Barta and Temple with polynomials for a quadratic-plus-quartic potential in a box

(a) A particle in the interval |x| < 1, with ψ = 0 on the boundary, has H = −d²/dx² + V with V = 2x² + 8x⁴ (ħ²/2m = 1). E₀ is its lowest energy among odd states. Enclose E₀.
(b) As in (a), with V = 8x² + 8x⁴.
(c) As in (a), with V = 20x² + 8x⁴.

Bounds are rounded outwards (lower ones down, upper ones up), the second level without V is rounded down, and energy variances are rounded up. Gaps and percentages come from the rounded numbers as printed.

(a) Writing ψ = xf(|x|) makes f a radial function in 3 dimensions, with ∇²f = f″ + 2f′/x and weight x². Below, x stands for |x|.

If f > 0 inside, Barta's inequality gives E₀ ≥ inf U, where U = Hf/f.

For f = (1 − x²)(1 − 3x²/7) = 1 − 10x²/7 + 3x⁴/7, Hf = 60/7 − 46x²/7 + 36x⁴/7 − 74x⁶/7 + 24x⁸/7, and
  (7 − 3x²)(U − 60/7) = 278x²/7 + 50x⁴ − 24x⁶ = x⁴(50 − 24x²) + 278x²/7 ≥ 0
so E₀ ≥ 60/7 > 8.571.

Without V the second level of this sector is 4π² > 39. As
  V = 2x² + 8x⁴ ≥ 0
H's second level is E₁ ≥ 39 = ρ. If E₁ ≥ ρ, then (H − E₀)(H − ρ) ≥ 0, so a state of mean energy η < ρ and variance σ² gives Temple's bounds η − σ²/(ρ − η) ≤ E₀ ≤ η.

For f = 1 − 3x²/2 + x⁴/2, (H − 11)f = −2 + 17x²/2 − x⁴/2 − 11x⁶ + 4x⁸. Averaging over the normalized measure, ⟨xⁿ⟩ = 3/(n + 3). Then
  ‖f‖² = ⟨1 − 3x² + 13x⁴/4 − 3x⁶/2 + x⁸/4⟩ = 1 − 9/5 + 39/28 − 1/2 + 3/44 = 62/385
  (f, (H − 11)f) = ⟨−2 + 23x²/2 − 57x⁴/4 − 6x⁶ + 81x⁸/4 − 23x¹⁰/2 + 2x¹²⟩ = −2 + 69/10 − 171/28 − 2 + 243/44 − 69/26 + 2/5 = 309/5005
  ‖(H − 11)f‖² = ⟨4 − 34x² + 297x⁴/4 + 71x⁶/2 − 811x⁸/4 + 79x¹⁰ + 117x¹² − 88x¹⁴ + 16x¹⁶⟩ = 4 − 102/5 + 891/28 + 71/6 − 2433/44 + 237/13 + 117/5 − 264/17 + 48/19 = 569353/969969
so η = 11 + (309/5005)/(62/385) = 9175/806 and σ² = (569353/969969)/(62/385) − (309/806)² < 3.5. Thus E₀ ≥ 9175/806 − 3.5/(39 − 9175/806) > 11.256.

So 11.256 ≤ E₀ ≤ 11.384, a gap of 1.3% of the kinetic energy (9.93). Numerically (uncertified) E₀ ≈ 11.2886. On the same scale the lower bounds 8.571 and 11.256 miss it by 27% and 0.33%, and the upper by 0.96%.

(b) For f = (1 − x²)(1 − 3x²/7) = 1 − 10x²/7 + 3x⁴/7, Hf = 60/7 − 4x²/7 − 24x⁴/7 − 8x⁶ + 24x⁸/7, and
  (7 − 3x²)(U − 60/7) = 572x²/7 + 32x⁴ − 24x⁶ = x⁴(32 − 24x²) + 572x²/7 ≥ 0
so E₀ ≥ 60/7 > 8.57.

For f = (1 − x²)(1 − 13x²/12 + x⁴/2) = 1 − 25x²/12 + 19x⁴/12 − x⁶/2, Hf = 25/2 − 71x²/3 + 37x⁴/3 − 4x⁶ + 26x⁸/3 − 4x¹⁰, and
  (1 − x)(1 + x)(12 − 13x² + 6x⁴)(U − 25/2) = 57x²/2 − 179x⁴/2 + 27x⁶ + 104x⁸ − 48x¹⁰ = x⁴(x² − 1/2)²(56 − 48x²) + 95x²(x² − 207/380)² + 471x²/1520 ≥ 0
so E₀ ≥ 25/2 = 12.5.

As
  V = 8x² + 8x⁴ ≥ 0
H's second level is E₁ ≥ 39 = ρ.

For f = 1 − 3x²/2 + x⁴/2, (H − 13)f = −4 + 35x²/2 − 21x⁴/2 − 8x⁶ + 4x⁸. Averaging over the normalized measure, ⟨xⁿ⟩ = 3/(n + 3). Then
  ‖f‖² = ⟨1 − 3x² + 13x⁴/4 − 3x⁶/2 + x⁸/4⟩ = 1 − 9/5 + 39/28 − 1/2 + 3/44 = 62/385
  (f, (H − 13)f) = ⟨−4 + 47x²/2 − 155x⁴/4 + 33x⁶/2 + 43x⁸/4 − 10x¹⁰ + 2x¹²⟩ = −4 + 141/10 − 465/28 + 11/2 + 129/44 − 30/13 + 2/5 = 17/1001
  ‖(H − 13)f‖² = ⟨16 − 140x² + 1561x⁴/4 − 607x⁶/2 − 807x⁸/4 + 308x¹⁰ − 20x¹² − 64x¹⁴ + 16x¹⁶⟩ = 16 − 84 + 669/4 − 607/6 − 2421/44 + 924/13 − 4 − 192/17 + 48/19 = 189799/138567
so η = 13 + (17/1001)/(62/385) = 10563/806 and σ² = (189799/138567)/(62/385) − (85/806)² < 8.5. Thus E₀ ≥ 10563/806 − 8.5/(39 − 10563/806) > 12.77.

So 12.77 ≤ E₀ ≤ 13.11, a gap of 3.4% of the kinetic energy (10.0). Numerically (uncertified) E₀ ≈ 12.854. On the same scale the lower bounds 8.57, 12.50 and 12.77 miss it by 43%, 3.5% and 0.84%, and the upper by 2.6%.

(c) For f = (1 − x²)(1 − 3x²/7) = 1 − 10x²/7 + 3x⁴/7, Hf = 60/7 + 80x²/7 − 144x⁴/7 − 20x⁶/7 + 24x⁸/7, and
  (7 − 3x²)(U − 60/7) = 1160x²/7 − 4x⁴ − 24x⁶ = x²(1 − x²)(28 + 24x²) + 964x²/7 ≥ 0
so E₀ ≥ 60/7 > 8.57.

For f = (1 − x²)(1 − 7x²/5 + 4x⁴/5) = 1 − 12x²/5 + 11x⁴/5 − 4x⁶/5, Hf = 72/5 − 24x² − 32x⁴/5 + 124x⁶/5 + 8x⁸/5 − 32x¹⁰/5, and
  (1 − x)(1 + x)(5 − 7x² + 4x⁴)(U − 72/5) = 264x²/5 − 952x⁴/5 + 908x⁶/5 + 8x⁸ − 32x¹⁰ = x²(x² − 1/2)²[(1 − x²)(56 + 32x²) + 3271/50] + (2209/50)x²(x² − 67/94)² ≥ 0
so E₀ ≥ 72/5 = 14.4.

As
  V = 20x² + 8x⁴ ≥ 0
H's second level is E₁ ≥ 39 = ρ.

For f = 1 − 5x²/3 + 2x⁴/3, (H − 16)f = −6 + 100x²/3 − 36x⁴ + 16x⁸/3. Averaging over the normalized measure, ⟨xⁿ⟩ = 3/(n + 3). Then
  ‖f‖² = ⟨1 − 10x²/3 + 37x⁴/9 − 20x⁶/9 + 4x⁸/9⟩ = 1 − 2 + 37/21 − 20/27 + 4/33 = 296/2079
  (f, (H − 16)f) = ⟨−6 + 130x²/3 − 860x⁴/9 + 740x⁶/9 − 56x⁸/3 − 80x¹⁰/9 + 32x¹²/9⟩ = −6 + 26 − 860/21 + 740/27 − 56/11 − 80/39 + 32/45 = 3236/135135
  ‖(H − 16)f‖² = ⟨36 − 400x² + 13888x⁴/9 − 2400x⁶ + 1232x⁸ + 3200x¹⁰/9 − 384x¹² + 256x¹⁶/9⟩ = 36 − 240 + 1984/3 − 800 + 336 + 3200/39 − 384/5 + 256/57 = 11396/3705
so η = 16 + (3236/135135)/(296/2079) = 77769/4810 and σ² = (11396/3705)/(296/2079) − (809/4810)² < 21.6. Thus E₀ ≥ 77769/4810 − 21.6/(39 − 77769/4810) > 15.22.

So 15.22 ≤ E₀ ≤ 16.17, a gap of 9.0% of the kinetic energy (10.5). Numerically (uncertified) E₀ ≈ 15.778. On the same scale the lower bounds 8.57, 14.40 and 15.22 miss it by 69%, 13% and 5.3%, and the upper by 3.7%.